An electron and a repulsive charge in a hard sphere with a magnetic field

In atomic units and without spin, H = ½(p + A)² + 1/r, with A = 5(−y, x, 0), in the continuum ball r < 1, with ψ = 0 at its wall. Enclose E, the lowest level with L_z = 0 and even parity in z. Levels are counted within that sector.

Bounds are rounded outwards (lower ones and floors down, upper ones up). Gaps come from the printed numbers.

Split off U = 12.5(x² + y²), which is at least 0 in the ball. The rest, including 5L_z, separates, and local energies bound its first levels:
level | orbital | at least
1 | 1s | 7.27
2 | 3d | 18.23
3 | 2s | 22.79

Try f = (1 − r)Y(0, 0), where Y(ℓ, m) are normalized spherical harmonics with Condon–Shortley signs.
  (x² + y²)Y(0, 0) = r²[(2/3)Y(0, 0) − (2√5/15)Y(2, 0)], and ⟨r²⟩ = 2/7.
With ⟨½p²⟩ = 5 and ⟨1/r⟩ = 5/2, E ≤ 5 + 2.5 + 50/21 ≤ 9.89, and the variance is 15.62. Temple's bound E ≥ ⟨H⟩ − variance/(ρ − ⟨H⟩) needs a floor ρ under level 2 but above ⟨H⟩, and 18.23 is one.

To raise it, replace U by sU, so that every level rises with s. A floor ρ for one level then stays valid at larger s. There, each negative root of (H − ρ)v = μ(H − ρ)²v in a basis gives a floor ρ + 1/μ for one of the levels below (Lehmann). With 56 polynomials, and each s chosen beforehand from their Ritz values:
s | floor used | new floors, from level 1 | seconds, given the matrices
1 | 22.79 for level 3 | 9.56, 20.56 | 0.003
With ρ = 20.56 as the floor for level 2, the single function f gives about 9.881 − 15.62/10.68, so E ≥ 8.4. Four orthogonal functions, each normalized, do better:
function | row of H | row of H² | coefficient
(1 − r)Y(0, 0) | 9.881, 0.252, −1.286, 0 | 113.25, −8.40, −44.07, −13.62 | 10
(1 − r)(r − 1/2)Y(0, 0) | 0.252, 27.278, −1.361, −0.940 | −8.40, 1017.75, −77.01, −95.82 | 1
r²(1 − r)Y(2, 0) | −1.286, −1.361, 22.530, 7.248 | −44.07, −77.01, 657.22, 930.83 | 4
r²(1 − r)(r − 7/10)Y(2, 0) | 0, −0.940, 7.248, 52.710 | −13.62, −95.82, 930.83, 4502.16 | −1
That mixture has ⟨H⟩ ≈ 1263.736/118 ≈ 10.710, ⟨H²⟩ ≈ 16068.15/118 ≈ 136.17 and variance 21.5, so 8.5 ≤ E ≤ 10.8.

Lehmann's lower bound is Temple's for the best mixture. Here it and Ritz's upper bound use polynomials in r, x, y and z that vanish at the wall, and Δ ≈ 11.0 is the distance to level 2.
degree | functions | Lehmann from 18.23 | Lehmann from 20.56 | Ritz | gap/Δ | seconds, given the matrices
1 | 1 | 8.0 | 8.4 | 9.9 | 0.14 | 0.003
2 | 2 | 8.0 | 8.4 | 9.9 | 0.14 | 0.004
3 | 4 | 9.46 | 9.508 | 9.584 | 0.0069 | 0.003
4 | 6 | 9.533 | 9.542 | 9.564 | 0.0020 | 0.003
5 | 9 | 9.5563 | 9.5585 | 9.5605 | 1.8e-4 | 0.003
7 | 16 | 9.560117 | 9.560132 | 9.560159 | 2.5e-6 | 0.003
9 | 25 | 9.560156384 | 9.560156405 | 9.560156484 | 7.2e-9 | 0.003

The best function has ⟨x² + y²⟩ ≈ 0.163 (f has 0.190), and its largest weights are 0.9883 on Y(0, 0), 0.0116 on Y(2, 0) and 3.3e-5 on Y(4, 0) (uncertified).

Scaling the applied field:
factor | steps in s | level 2's floor before | after | lower | upper
0.1 | 0 | 18.23 | 18.23 | 7.2999 | 7.3000
0.3 | 0 | 18.23 | 18.23 | 7.5025 | 7.5026
0.7 | 1 | 18.23 | 19.45 | 8.4596 | 8.4597
1 | 1 | 18.23 | 20.56 | 9.5601 | 9.5602
1.3 | 1 | 18.23 | 21.84 | 10.8750 | 10.8751